Ground-state energy in 7 dimensions of matter with the Gaussian core exp(−5r²)

Identical classical particles lie in 7 dimensions at mean density 1, with the pair energy v(r) = exp(−5r²). Bound e₀, the infimum of the energy per particle e over all periodic configurations, with any cell and any number of particles in it.

Bounds are rounded outwards (lower ones down, upper ones up). Gaps come from the printed bounds.

Write v = s + w with s ≥ 0 and ŵ ≥ 0. This Gaussian has v̂(0) = (π/5)^(7/2) = 0.1966, less than v(0) = 1, so take s = v and w = 0. Poisson summation gives
e = b + ½ Σ n s(r) + ½ Σ m ŵ(k),
where n is the mean number of partners at distance r, m ≥ 0 is the Bragg intensity at |k| > 0 (1 for each reciprocal vector of a lattice), and transforms use exp(−2πik·x). Both sums are nonnegative, as in Onsager's argument, so e₀ ≥ b = [ŵ(0) − w(0)]/2 = 0.

The lowest six of 8 crystals, with the nonzero sum taken over all shells and its tail bounded:
crystal | first two r (n) | ½ Σ n s | first two k (m) | e, at most
D₇⁺ | 1.323 (64), 1.414 (84) | 0.006980 | 1.323 (64), 1.414 (84) | 0.006980
E₇ | 1.346 (126), 1.903 (756) | 0.0073474 | 1.287 (56), 1.486 (126) | 0.007348
E₇* | 1.287 (56), 1.486 (126) | 0.008106 | 1.346 (126), 1.903 (756) | 0.008106
D₇ | 1.281 (84), 1.811 (574) | 0.0115183 | 1.104 (14), 1.461 (128) | 0.011519
A₇ | 1.219 (56), 1.724 (420) | 0.016684 | 1.085 (16), 1.421 (56) | 0.016684
D₇* | 1.104 (14), 1.461 (128) | 0.017485 | 1.281 (84), 1.811 (574) | 0.017485

The sums can't both be small. For any radial Schwartz function g, Σ n g(r) − Σ m ĝ(k) = ĝ(0) − g(0), so g ≤ s and ĝ ≥ −ŵ give Cohn and Kumar's bound e₀ ≥ b + [ĝ(0) − g(0)]/2. One shell, the same in r and k, satisfies this identity for every cubic in x = πr² times e⁻ˣ if 8x² − 66x + 99 = 0 and n = m = eˣ/((4/7)x − 1). The larger root is x = 6.279, so r = 1.4138 and n = 206.1. A cubic can thus gain at most (206.1/2)(4.569×10⁻⁵ + 0), which rounds up to 0.00471. With x = πr² and y = πk², the transform takes x, x², x³ times e⁻ˣ to 3.5 − y, 15.75 − 9y + y², 86.625 − 74.25y + 16.5y² − y³ times e⁻ʸ. So
g = (0.0174 + 0.0021x + 0.00209x² − 0.000359x³) e⁻ˣ has
ĝ = (0.026569125 + 0.00574575y − 0.0038335y² + 0.000359y³) e⁻ʸ.
Interval arithmetic proves both inequalities for this pair, which gains 0.0045845625: e₀ ≥ 0.0045.

Optimized polynomials, verified in the same way. Gaps are relative to the upper bound. The shells (uncertified) are the first with a weight over 0.001 in the relaxed optimum, the cheapest n, m ≥ 0 that obey Poisson's formula to that degree. No configuration need have them.
degree | r (n) | k (m) | lower bound | gap | seconds
3 | 1.414 (206) | 1.414 (206) | 0.00470 | 33% | 0.03
7 | 1.374 (154), 2.037 (1574) | 1.374 (154), 2.037 (1574) | 0.006127 | 12% | 0.04
11 | 1.368 (147), 1.988 (1161) | 1.368 (147), 1.988 (1161) | 0.006364 | 8.8% | 0.05
19 | 1.366 (145), 1.972 (1041) | 1.366 (145), 1.972 (1041) | 0.006429 | 7.9% | 0.06
31 | 1.366 (145), 1.971 (1031) | 1.366 (145), 1.971 (1031) | 0.006434 | 7.8% | 0.1
So 0.006434 ≤ e₀ ≤ 0.006980.

On the D₇⁺ crystal, the slack n (s − g)/2 or m (ŵ + ĝ)/2 of the last g is shared as 37.8% at r = 1.323, 27.7% at r = 1.414, 1.5% at r = 1.936, 16.0% at k = 1.323, 13.8% at k = 1.414, 1.2% at k = 1.936 and 2.0% farther out.

With the g of degree 31, Σ n (s − g) is at most twice the gap of 0.000546 in any configuration at least as good as the best crystal here. For r ≤ 1.1, s − g ≥ 0.0013, so a particle averages at most 0.84 partners there, where an ideal gas has 9.2.